Stark shift of disilathiane at 20 kV/cm

Treat disilathiane (SMILES [SiH3]S[SiH3]) as a rigid rotor with principal axes a, b and c, ignoring nuclear spin. Its calculated dipole (B3LYP/def2-SVPD) is 1.02 D along the b axis. With no angular momentum about the field, a state is a function of the field's direction n = (x, y, z) in the frame (a, b, c). In GHz, with its rounded rotational constants, a coupling of 0.5034 per D·kV/cm and L = −i n×∇ on the unit sphere,

H = 9.77 L_x² + 2.64 L_y² + 2.19 L_z² − 10.3y.

Bound its lowest eigenvalue E, and how well 20 kV/cm orients the dipole. All claims are about this model, not about experiment.

Bounds, including derived ones and any figure marked "at least", are rounded outwards (lower ones down, upper ones up). Gaps and percentages come from the printed bounds.

The field term alone gives E ≥ −10.3. To use the kinetic energy, take Barta's bound E ≥ min Hψ/ψ with ψ = exp(k·n). The linear part of this local energy is (11.96k_y − 10.3)y, when k_x = k_z = 0, and the rest is −9.77(n×k)_x² − 2.64(n×k)_y² − 2.19(n×k)_z². Cancelling the linear part, with k ≈ (0, 0.861, 0), proves E ≥ −7.25. The better choice k = (0, 0.56, 0) has

Hψ/ψ ≈ −3.602y − 0.687x² − 3.064z².

Add 3.07(x² + y² + z² − 1), which is zero, and complete the squares:

2.383x² + 3.07(y − 0.5867)² + 0.006128z² − 4.127.

Done in exact fractions, this gives E ≥ −4.13.

From above, k = (0, 0.75, 0) has |⟨n⟩| = coth 2|k| − 1/(2|k|) = 0.438125, with |k| = 0.750000, and energy (0.438125/0.750000)(5.98·0.75² − 10.3·0.75). Hence E ≤ −2.547.

For a convergent ladder, keep the spherical harmonics up to J, and within the rest replace the field term by its minimum, −10.3. That lowers H and leaves only shell J + 1 coupled; higher shells lie above 2.19(J + 2)(J + 3) − 10.3. At J = 0 the coupled levels solve E = −10.3²/[3(1.66 − E)], the rest of shell 1 lies at −5.47 and 2.11, and the bound is the least of all these.

J | lower | Ritz (upper) | gap/|E| | time
0 | −5.5 | 0 | 212% | 4 ms
1 | −2.73 | −2.45 | 11% | 4 ms
2 | −2.5943 | −2.5898 | 0.17% | 5 ms
3 | −2.593136 | −2.593096 | 0.0015% | 7 ms
4 | −2.5931286 | −2.5931283 | 1.2×10⁻⁵% | 7 ms

So the exponentials miss E by 59% from below and 1.8% from above, and the ladder passes them at J = 1 and J = 2. Second-order perturbation theory, −(10.3²/11.96)/3 = −2.957, is too low by at least 0.36. Harmonic libration about the field, with quanta 6.717 and 14.19, gives half their sum less 10.3, or 0.154, too high by at least 2.7.

E is concave in the field, and its slope against the relative field is −10.3⟨cos⟩, for the angle between dipole and field. At 19.8 and 20.2 kV/cm it is at least −2.54699 and −2.63956, against at most −2.59312 midway. So (−2.54699 + 2.59312)/0.01 ≤ 10.3⟨cos⟩ ≤ (−2.59312 + 2.63956)/0.01, and for disilathiane ⟨cos⟩ lies in [0.4478, 0.4509]. The next eigenvalue of this H, 4.83 above E without a field, lies in [3.575958, 3.575963] by the last row's matrices, which is 6.16908 to 6.16910 above it.

Gaps and ratios use the printed bounds unless stated. Intermediate decimals and uncertified values are each rounded from full precision, but the libration estimate uses the printed ones. The comparisons with E use the table's best bounds, which are tighter than the worked exponentials'.